The 4dπ level of CH⁶⁺ at R = 4 bohr

An electron in ℝ³ has H = −½Δ − 6/r_A − 1/r_B in atomic units, with A and B fixed 4 apart. In ξ = (r_A+r_B)/4 and η = (r_B−r_A)/4, 4dπ has axial angular momentum m = 1, one node in ξ and one node in η. We enclose the 4dπ eigenvalue E.

Bounds are rounded outwards (lower ones down, upper ones up). Gaps and percentages come from the printed numbers, unless stated otherwise.

At R = 0 the level is the 4d state of charge 7, at −49/32. 3pπ and 4dπ never cross, so at large R they end at −2 (n = 3 on A) and −9/8 (n = 4 on A), 4dπ with parabolic numbers n₁ = 1, n₂ = 1.

With E = −(1/8)p², 2r_Ar_B(H−E) splits into
X = −∂(ξ²−1)∂ + 1/(ξ²−1) + p²(ξ²−1) − 28ξ on ξ > 1 and Y = −∂(1−η²)∂ + 1/(1−η²) + p²(1−η²) − 20η on |η| < 1.
Let α be X's second eigenvalue, and β Y's second. Both grow with p, and they cancel at the p of 4dπ. So any p and λ with α ≥ λ ≥ −β prove E ≥ −(1/8)p², and the reverse inequalities prove the reverse.

For a lower bound take p = 3.3 and λ = −10.5, and put ν = 28/2p = 140/33 and x = 6.6(ξ−1). Expand in Laguerre functions, f = √x e^(−x/2) Σ cₖLₖ⁽¹⁾(x), whose squared norms go as the binomials C(k+1,1). X is the diagonal 13.2(k+1) − ν(ν−1) − 28, plus D†D with D = x d/dx + x/2 − 107/33, minus 3.3/(x+13.2). D†D is a sum of squares that link neighbouring k. The last term is −1/4 plus more squares, since f²x/(x+13.2) is the minimum of (f−d)² + xd²/13.2 over a second series d with coefficients dₖ. Dropping the squares that reach k ≥ 3 can only lower X + 10.5. It leaves a diagonal tail ≥ 21.2 and this form, exact in the proof and rounded here:
−18.31c₀² − 10.21c₁² + 24.28c₂² + (2.742c₀ + 2c₁)² + 2(1.742c₁ + 3c₂)² + 0.25(c₀ − d₀)² + 0.5(c₁ − d₁)² + 0.75(c₂ − d₂)² + 0.03788(d₀ − d₁)² + 0.1136(d₁ − d₂)².
Gaussian elimination, here and below on the exact form, gives the pivots 0.288 (d₀), −10.8 (c₀), 0.647 (d₁), 2.75 (c₁), 0.841 (d₂), 3.03 (c₂). Each negative one counts an eigenvalue under λ, and with one negative pivot, α ≥ −10.5.

On series Σ (2l+1)uₗPₗ⁽¹⁾(η) of associated Legendre functions, Y − 10.5 has the form Σ C(l+1,2)[(2l+1)(l²+l−30.5)uₗ² + 20(l+2)(uₗ−uₗ₊₁)² + 10.89(l+2)(l+3)(uₗ−uₗ₊₂)²/(2l+3)]. Dropping the squares that reach l ≥ 8 leaves a tail ≥ 41.5 and this symmetric 7×7 band matrix:
l | diagonal | to l+1 | to l+2 | pivot
1 | 0.636 | −60 | −26.14 | 0.636
2 | 25.84 | −240 | −93.34 | −5635
3 | 306.9 | −600 | −217.8 | 532
4 | 1364 | −1200 | −415.8 | 786
5 | 4139 | −2100 | −703.7 | 1460
6 | 9015 | −3360 | – | 3213
7 | 14774 | – | – | 7454
With one negative pivot, β ≥ 10.5 and E ≥ −(1/8)(3.3)² ≥ −1.362.

For an upper bound keep every square, but set the coefficients with k ≥ 3 or l ≥ 8 to zero, which can only raise α and β. At p = 3.27, λ = −10.7 and ν = 1400/327, X + 10.7 gives
−18.52c₀² − 10.88c₁² + 22.92c₂² + (2.781c₀ + 2c₁)² + 2(1.781c₁ + 3c₂)² + 3(0.7813c₂)² + 0.25(c₀ − d₀)² + 0.5(c₁ − d₁)² + 0.75(c₂ − d₂)² + 0.03823(d₀ − d₁)² + 0.1147(d₁ − d₂)² + 0.2294d₂²,
with pivots 0.288 (d₀), −10.7 (c₀), 0.648 (d₁), 2.44 (c₁), 1.07 (d₂), −3.52 (c₂), so α < −10.7. Y − 10.7 gives Σ C(l+1,2)[(2l+1)(l²+l−30.7)uₗ² + 20(l+2)(uₗ−uₗ₊₁)² + 10.6929(l+2)(l+3)(uₗ−uₗ₊₂)²/(2l+3)]:
l | diagonal | to l+1 | to l+2 | pivot
1 | −0.4370 | −60 | −25.66 | −0.437
2 | 21.15 | −240 | −91.65 | 8258
3 | 294.1 | −600 | −213.9 | 496
4 | 1337 | −1200 | −408.3 | 695
5 | 4089 | −2100 | −690.9 | 1002
6 | 10031 | −3360 | – | 1121
7 | 21302 | – | – | −5118
With 2 negative pivots, β < 10.7 and E < −1.336.

Keeping N Laguerre and L Legendre terms, and tuning p, gives these bounds on E. The spreads are the distances between the two bounds on α, and on β, at the true p.
N | L | α spread | β spread | lower | upper | gap/(−E) | time
0 | 0 | – | – | −4.10 | none | – | 5 ms
3 | 3 | 0.05 | 16 | −2.16 | −1.13 | 77% | 8 ms
3 | 5 | 0.05 | 4 | −1.52 | −1.31 | 16% | 10 ms
3 | 7 | 0.05 | 0.1 | −1.3488 | −1.3410 | 0.58% | 10 ms
4 | 9 | 3×10⁻⁵ | 0.0007 | −1.342240 | −1.342205 | 0.0026% | 9 ms
4 | 11 | 3×10⁻⁵ | 1×10⁻⁶ | −1.3422084 | −1.3422070 | 0.00010% | 10 ms
5 | 11 | 3×10⁻⁷ | 1×10⁻⁶ | −1.342207560 | −1.342207481 | 5.9×10⁻⁶% | 10 ms
The first row, with no squares, solves 8p + 14/p − 196/p² = 42.25. With long cuts but one whole group of squares omitted, the bound is −2.56 without 20(1−η) (91% too low), −1.88 without p²(1−η²) (40% too low), −1.56 without D†D (16% too low) and −1.3447 without the differences of the dₖ (0.19% too low).

Uncertified, the eigenfunctions of X and Y for 4dπ have ⟨ξ⟩ = 1.663, ⟨ξ²⟩ = 3.063, ⟨η⟩ = 0.436 and ⟨η²⟩ = 0.316. So ⟨1/r_A⟩ = (1/2)(1.663 + 0.436)/(3.063 − 0.316) = 0.382, ⟨1/r_B⟩ = (1/2)(1.663 − 0.436)/(3.063 − 0.316) = 0.223. Their unrounded values give ⟨−½Δ⟩ = 1.17 and, by the virial theorem, dE/dR = 0.042.

Going through the united atom's n = 4 shell, cuts that reach a gap of 0.01% before rounding give:
level | ξ, η nodes | p | N | L | E
4sσ | 3, 0 | 3.2 | 5 | 8 | [−1.2687, −1.2685]
4pσ | 2, 1 | 3.2 | 5 | 9 | [−1.3092, −1.3090]
4pπ | 2, 0 | 3.2 | 4 | 8 | [−1.2859, −1.2857]
4dσ | 1, 2 | 3.3 | 4 | 10 | [−1.4021, −1.4020]
4dπ | 1, 1 | 3.3 | 4 | 9 | [−1.3423, −1.3422]
4dδ | 1, 0 | 3.2 | 4 | 7 | [−1.3087, −1.3085]
4fσ | 0, 3 | 3.9 | 3 | 11 | [−1.8819, −1.8817]
4fπ | 0, 2 | 3.4 | 3 | 10 | [−1.4867, −1.4866]
4fδ | 0, 1 | 3.3 | 3 | 9 | [−1.3858, −1.3856]
4fφ | 0, 0 | 3.3 | 3 | 7 | [−1.3379, −1.3377]
This proves 4fσ < 4fπ < 4dσ < 4fδ < 4dπ < 4fφ < 4pσ < 4dδ < 4pπ < 4sσ.